Weighted Anderson clusters for a spin-(½, 5/2, ½) Heisenberg strip with three sites, three squares and ten hexagons per cell

Each cell n ∈ ℤ has spins aₙ, bₙ and cₙ of lengths ½, 5/2 and ½ (ħ = 1), and

H = Σₙ [aₙ·bₙ + aₙ·aₙ₊₁ + bₙ·bₙ₊₁ + bₙ·cₙ₊₁ + cₙ·cₙ₊₁ + cₙ·aₙ₊₂].

Bound the ground-state energy per cell, e, by sharing each coupling among its copies in a finite cluster, equally and then optimally.

Gaps and percentage ranges come from the printed, rounded bounds, and the ranges are rounded outwards (lower ends down, upper ends up).

If the translates of K add up to H, then e is at least K's lowest level. All bounds are verified and rounded outwards. On the consecutive sites c₁, a₂, b₂, c₂, a₃, b₃, c₃, a₄ (written c₁…a₄), equal shares give

K = (1/2) (a₂·b₂ + a₃·b₃ + a₂·a₃ + a₃·a₄ + c₁·c₂ + c₂·c₃ + c₁·a₃ + c₂·a₄) + b₂·b₃ + b₂·c₃.

The lowest sectors of K begin at −11.833 for total spin 0 (20 multiplets), −12.203 for 1 (50), −11.408 for 2 (62) and −10.040 for 3 (63). So e ≥ −12.203.

The lowest multiplet has ⟨a₂·b₂⟩ = −1.420 and ⟨a₃·b₃⟩ = −1.457; ⟨a₂·a₃⟩ = −0.34 and ⟨a₃·a₄⟩ = −0.27; ⟨c₁·c₂⟩ = −0.46 and ⟨c₂·c₃⟩ = −0.22; ⟨c₁·a₃⟩ = −0.27 and ⟨c₂·a₄⟩ = −0.46. To first order, moving part of a positive coupling to a copy with a higher mean raises the level. Optimizing and rounding gives

K = 0.5 a₂·b₂ + 0.5 a₃·b₃ + 0.5 a₂·a₃ + 0.5 a₃·a₄ + b₂·b₃ + b₂·c₃ + 0.25 c₁·c₂ + 0.75 c₂·c₃ + 0.75 c₁·a₃ + 0.25 c₂·a₄.

The lowest sectors of K begin at −11.796 for total spin 0, −12.140 for 1, −11.570 for 2 and −10.154 for 3. So e ≥ −12.140. This cluster's −12.135 in the table below uses the shares before rounding.

Matrix-product states of bond dimension χ give e ≤ −10.220 (χ = 2), −10.496 (χ = 4), −10.648 (χ = 8), −10.714 (χ = 16), −10.732 (χ = 32) and −10.736 (χ = 48). For 7 of the 11 clusters tried, picked by their results, the table has the lower bound with equal shares, that level's total spin, and the bound with optimized shares. A gap is the distance to −10.736 as a fraction of |e| ≈ 10.736.

cluster | spins | states | equal shares | total spin | gap | optimized | gap | time
b₁…a₃ | 6 | 576 | −12.711 | 0 | 18% | −12.711 | 18% | 0.02 s
b₁…b₃ | 7 | 3456 | −11.470 | 5/2 | 6.8% | −11.469 | 6.8% | 0.09 s
c₁…a₄ | 8 | 2304 | −12.203 | 1 | 14% | −12.135 | 13% | 0.2 s
a₁…b₃ | 8 | 6912 | −11.508 | 2 | 7.2% | −11.461 | 6.8% | 0.2 s
b₁…c₃ | 8 | 6912 | −11.253 | 3 | 4.8% | −11.242 | 4.7% | 0.3 s
b₁…a₄ | 9 | 13824 | −11.151 | 7/2 | 3.9% | −11.145 | 3.8% | 0.6 s
a₁…a₄ | 10 | 27648 | −11.178 | 3 | 4.1% | −11.140 | 3.8% | 2 s

So −11.140 ≤ e ≤ −10.736. The lower bound comes from the row a₁…a₄, whose shares are listed below. On c₁…a₄ optimizing gains 0.068. With the rest kept equal, reweighting aₙ·bₙ alone recovers 1% of the unrounded gain; aₙ·aₙ₊₁ alone, 6%; cₙ·cₙ₊₁ alone, 49%; cₙ·aₙ₊₂ alone, 37% (separate gains need not add up).

On a₁…a₄, the rounded shares below, listed from left to right, prove e ≥ −11.140. At the optimum, some state of the lowest level gives all copies of a term one mean. The means are uncertified.

term | copies' means at equal shares | new shares | common mean at the optimum | trial state
aₙ·bₙ | −1.58, −1.35, −1.45 | 0.07, 0.58, 0.35 | −1.470 | −1.459
aₙ·aₙ₊₁ | −0.33, −0.29, −0.30 | 0.15, 0.49, 0.36 | −0.307 | −0.301
bₙ·bₙ₊₁ | −7.22, −7.34 | 0.51, 0.49 | −7.238 | −6.937
bₙ·cₙ₊₁ | −1.50, −1.46 | 0.43, 0.57 | −1.472 | −1.459
cₙ·cₙ₊₁ | −0.31, −0.30 | 0.45, 0.55 | −0.310 | −0.301
cₙ·aₙ₊₂ | −0.37, −0.32 | 0.45, 0.55 | −0.342 | −0.279

The classical energy is −9.5, so fluctuations deepen it by 13.0 to 17.3%. Linear spin-wave theory gives −10.6998, above [−11.140, −10.736].

With coupling J on cₙ·aₙ₊₂, the cluster c₁…a₄ has these rounded best shares. The upper bounds use χ ≤ 16.

J | equal-share bound | shares of aₙ·bₙ | aₙ·aₙ₊₁ | cₙ·cₙ₊₁ | cₙ·aₙ₊₂ | e ≥ | e ≤
0.25 | −11.998 | 0.5, 0.5 | 0.5, 0.5 | 0.25, 0.75 | 0.25, 0 | −11.920 | −10.529
0.5 | −12.049 | 0.5, 0.5 | 0.4, 0.6 | 0.2, 0.8 | 0.4, 0.1 | −11.976 | −10.586
1.5 | −12.411 | 0.4, 0.6 | 0.4, 0.6 | 0.2, 0.8 | 1.2, 0.3 | −12.336 | −10.861
2 | −12.659 | 0.25, 0.75 | 0.5, 0.5 | 0.25, 0.75 | 1.5, 0.5 | −12.574 | −11.026